Ground-state conditions on ⟨ZZ⟩ for the mixed-field Ising antiferromagnet on the triangular lattice, g = 5, h = 2

Spins 1/2 with Pauli matrices X, Y, Z sit on the infinite triangular lattice. Its 2D cell has one site (A), and A(1,0) is A shifted by (1,0) cells. Each cell's three bonds are equivalent, with J = 1: A–A(1,0), A–A(0,1), A–A(1,−1).
H = Σ J ZᵢZⱼ − h Σ Xᵢ − g Σ Zᵢ counts each bond once, with g = 5 and h = 2. Bound z, the mean of ⟨ZZ⟩ over the bonds, from both sides, for every periodic state that has the least energy per site, e.

Bounds and ranges are rounded outwards (lower ends down, upper ends up). Widths and percentages come from the printed numbers.

Let z be the mean of ⟨ZZ⟩ over the bonds, x that of ⟨X⟩ over the sites and m that of ⟨Z⟩ over the sites. Then e = 3z − 2x − 5m. A ground state is stationary, ⟨[H, O]⟩ = 0 for any local O. It is also stable, ⟨P†[H, P]⟩ ≥ 0, as no local operator P can lower its energy (Bratteli–Kishimoto–Robinson). Both conditions are linear in the state, so they survive averaging over symmetries.

Call A site 0 and its neighbours A(1,0), A(−1,0), A(0,1), A(0,−1), A(1,−1), A(−1,1) sites 1 to 6. Then
  [H, Z₀]/2i = 2Y₀
  [H, Y₀]/2i = 5X₀ − 2Z₀ − X₀Z₁ − X₀Z₂ − X₀Z₃ − X₀Z₄ − X₀Z₅ − X₀Z₆
For P = aZ₀ + ibY₀, stability reads a²(2x) + 2ab(2) + b²(5m + 2x − 6z) ≥ 0 for all real a and b. In particular a = ±b gives 4x + 5m − 6z + 4 ≥ 0 and 4x + 5m − 6z − 4 ≥ 0.
Stationarity of Y₀Z₁, with equivalent strings merged, is
  −x + 5⟨X₀Z₁⟩ + 2⟨Y₀Y₁⟩ − 2z − ⟨X₀Z₁Z₂⟩ − 2⟨X₀Z₁Z₃⟩ − 2⟨X₀Z₁Z₄⟩ = 0.

Any state bounds e from above. These repeat a unit along the given cell vectors, perhaps with commuting or disjoint gates on top, so that interval arithmetic can evaluate them on the infinite lattice.
optimized unit | repeated by | e ≤
one unentangled spin | (1,0) (0,1) | −3.5205
one spin with 3 commuting gates exp(−iθSᶻSᶻ), one a bond, in local axes | (1,0) (0,1) | −3.6126
one 16-site cluster | (3,2) (2,−4) | −3.5973
one 16-site cluster joined by three 4-site gates | (3,2) (2,−4) | −3.6216

The matrix ⟨P†Q⟩ over any list of operators is positive semidefinite in every state. A ground state averaged over symmetries keeps its energy, so entries can be equated under translations and 12 point operations, and many vanish or coincide by spin symmetries and time reversal. Optimizing over the remaining entries, or moments, is a semidefinite program, whose dual certificate is verified in interval arithmetic. The list is centred on A, with 1 included, and reach is the sum of an operator's sites' distances from the centre, in bonds. This positivity uses X, Y, Z to reach 3 (111); H's own bond strings to reach 3 (30); other Pauli strings on bonds to reach 2 (96). Stability uses X, Y, Z to reach 2 (57); bond strings to reach 1 (54). The equations come from those short products O of two listed operators whose commutator needs no new moment. Each row minimizes and maximizes z, and also e where no trial energy is assumed.
row | constraints | moments | equations | z | width, of the possible 2 | e | seconds for z
1 | positivity, and e at most the unentangled state's | 405 | 0 | −0.037 to 0.453 | 25% | ≥ −3.6326 | 2
2 | positivity, and e at most the best trial state's | 405 | 0 | 0.139 to 0.287 | 7.4% | ≥ −3.6326 | 2
3 | positivity and stationarity, with no trial state | 405 | 18 | −0.331 to 0.968 | 65% | −3.6325 to 8.1813 | 2
4 | row 3, and stability for P on one site | 405 | 18 | 0.094 to 0.257 | 8.2% | −3.6325 to −3.5108 | 2
5 | row 3, and stability for sums of one-site operators | 420 | 24 | 0.155 to 0.236 | 4.1% | −3.6325 to −3.5819 | 2
6 | row 5, with bond strings in those sums | 807 | 89 | 0.203 to 0.230 | 1.4% | −3.6325 to −3.6216 | 5
7 | row 6 without stationarity | 807 | 0 | 0.180 to 0.234 | 2.7% | −3.6326 to −3.6166 | 5
8 | row 6, and e at most the best trial state's | 807 | 89 | 0.203 to 0.230 | 1.4% | ≥ −3.6325 | 5
9 | row 8 with longer lists | 1639 | 176 | 0.209 to 0.227 | 0.90% | ≥ −3.6313 | 27

Row 9 takes H's own bond strings to reach 4 (42); other Pauli strings on bonds to reach 3 (240) for positivity and X, Y, Z to reach 3 (111) for stability. The trial energy alone (row 2) leaves a window of 0.148, stability and stationarity alone (row 6) leave 0.027, and together (row 8) they leave 0.027.

The rows' certificates aren't printed. Row 9 gives the best lower bound on e, and a trial state the best upper one. So −3.6313 ≤ e ≤ −3.6216, which is 0.1011 to 0.1108 below the unentangled state's −3.5205. Diagonalizing 16 sites with periods (4,−4) (2,2) gives an uncertified −3.6317, which the lower bound rules out for the infinite lattice.
The result is 0.209 ≤ z ≤ 0.227, from row 9. The unentangled state has 0.348, which is ruled out, and the best trial state has 0.233, which is ruled out. Row 8 also bounds other symmetry-averaged means:
mean | proved range
x | 0.778 to 0.795
m | 0.535 to 0.546
ZZ on A–A(1,1) (2 steps apart) | 0.309 to 0.350
ZZ on A–A(2,0) (2 steps apart) | 0.269 to 0.320
ZZ on A–A(2,1) (3 steps apart) | 0.253 to 0.309
ZZ on A–A(3,0) (3 steps apart) | 0.264 to 0.345

At other fields, row 6 needs no trial state to give:
h | z | e | width of e's range, relative to its lower end
0.5 | −0.258 to 0.334 | −2.7264 to −2.4799 | 9.0%
1 | −0.075 to 0.286 | −2.9189 to −2.8377 | 2.8%
1.5 | 0.144 to 0.257 | −3.2507 to −3.2218 | 0.89%
2.5 | 0.195 to 0.207 | −4.0337 to −4.0285 | 0.13%
3 | 0.180 to 0.186 | −4.4481 to −4.4451 | 0.067%
4 | 0.149 to 0.152 | −5.3048 to −5.3035 | 0.025%